Casimir bounds for Mn₄ as a butterfly

Sites 1, 2 are Mn⁴⁺ (s = 3/2); sites 3, 4 are Mn³⁺ (s = 2). H = Σ J Sᵢ·Sⱼ over 5 bonds (model values, cm⁻¹):
J = 60 on 1–3, 1–4, 2–3, 2–4
J = 20 on 1–2
Bound E₀, the lowest of its 400 energies, by splitting H into solvable pieces.

Bounds are rounded outwards (lower ones down, upper ones up). Gaps come from the printed bounds.

If H is a sum of pieces, E₀ is at least the sum of their lowest eigenvalues. S(A) sums the spins on the sites A, so S(A)² = Σ s(s+1) + 2Σ Sᵢ·Sⱼ. Two such spins of sizes a and b, coupled to c (written a ⊗ b → c), have S(A)·S(B) = [c(c+1) − a(a+1) − b(b+1)]/2. Images are under the 4 symmetries generated by (3 4) and (1 2).

Minimizing each bond, E₀ ≥ −20×(3/2)×(3/2 + 1) − 4×60×(3/2)×(2 + 1) = −1155. That would need S₁·S(2,3,4) = −3.75 − 2×4.5 = −12.75, below its minimum −9.75.

A star is a site with some of its neighbours. A linear program shares the couplings among stars:
  10 S₁·S(2,3,4) ≥ −10×(3/2)×(11/2 + 1) = −97.5; likewise S₂·S(1,3,4)
  50 S₁·S(3,4) ≥ −50×(3/2)×(4 + 1) = −375; likewise S₂·S(3,4)
Pairs in several pieces get their full J: 2×10 = 20 on 1–2; 50 + 10 = 60 on 1–3 (and pairs equivalent by symmetry). So E₀ ≥ −2×97.5 − 2×375 = −945. No weights do better: ⟨Sᵢ·Sⱼ⟩ = −2.25 on 1–2; −3.75 on 1–3, 1–4, 2–3, 2–4 obeys all such inequalities at this energy. But it makes S(1,2,3)² = 13.5 + 2×(−2.25 − 2×3.75) = −6, below its minimum 0.

Adding triangles:
  50 S₁·S(3,4) ≥ −50×(3/2)×(4 + 1) = −375; likewise S₂·S(3,4)
  5 S(1,2,3)² ≥ 0; likewise S(1,2,4)²
Pairs in several pieces get their full J: 2×10 = 20 on 1–2; 50 + 10 = 60 on 1–3 (and pairs equivalent by symmetry). Subtract the squares' s(s+1) terms, 20×3.75 + 10×6 = 135. So E₀ ≥ −2×375 − 135 = −885. Bicliques such as S(1,2)·S(3,4) gain nothing.

S(A)², S(B)² and S(A)·S(B) commute, so mixed pieces are solvable too, bonded or not:
  60 S(1,2)·S(3,4) + 10 S(1,2)² is least at 3 ⊗ 4 → 1: 60×(−15) + 10×12 = −780
Subtract the squares' s(s+1) terms, 20×3.75 = 75. So E₀ ≥ −780 − 75 = −855.

Any state's mean energy bounds E₀ from above. A collinear state with 3, 4 down frustrates 1–2 and gives −4×180 + 45 = −675. In a coupled state Sᵢ acts as gᵢS(A) (projection theorem), with g = 1 at first. Joining A to B adds the energy K times the product S(A)·S(B), where K = Σ J gᵢgⱼ over the bonds between them:
  Align S(1,2) to 3: g = 1/2, inner bonds 20×2.25 = 45.
  Align S(3,4) to 4: g = 1/2.
  S(1,2) with S(3,4), 3 ⊗ 4 → 1: product (2 − 12 − 20)/2 = −15, K = 4×60×(1/2)×(1/2) = 60, energy −900.
So E₀ ≤ 45 − 900 = −855, with S = 1.

method | certified E₀ | relative gap to −855.00
5 bonds | ≥ −1155.00 | 35%
+ 10 stars | ≥ −945.00 | 11%
+ 2 triangles | ≥ −885.00 | 3.5%
+ 1 biclique | ≥ −885.00 | 3.5%
1 piece as above | ≥ −855.00 | 0
SDP, ⟨O†O⟩ ≥ 0 for O linear in the spins (3 moments, <0.1 s) | ≥ −1063.42 | 24%
SDP, O quadratic (12 moments, <0.1 s) | ≥ −855.001 | <0.001%
collinear | ≤ −675.00 | 21%
coupled | ≤ −855.00 | 0

The bounds meet: E₀ = −855 cm⁻¹ exactly, and the coupled state minimizes every piece of the last split at once.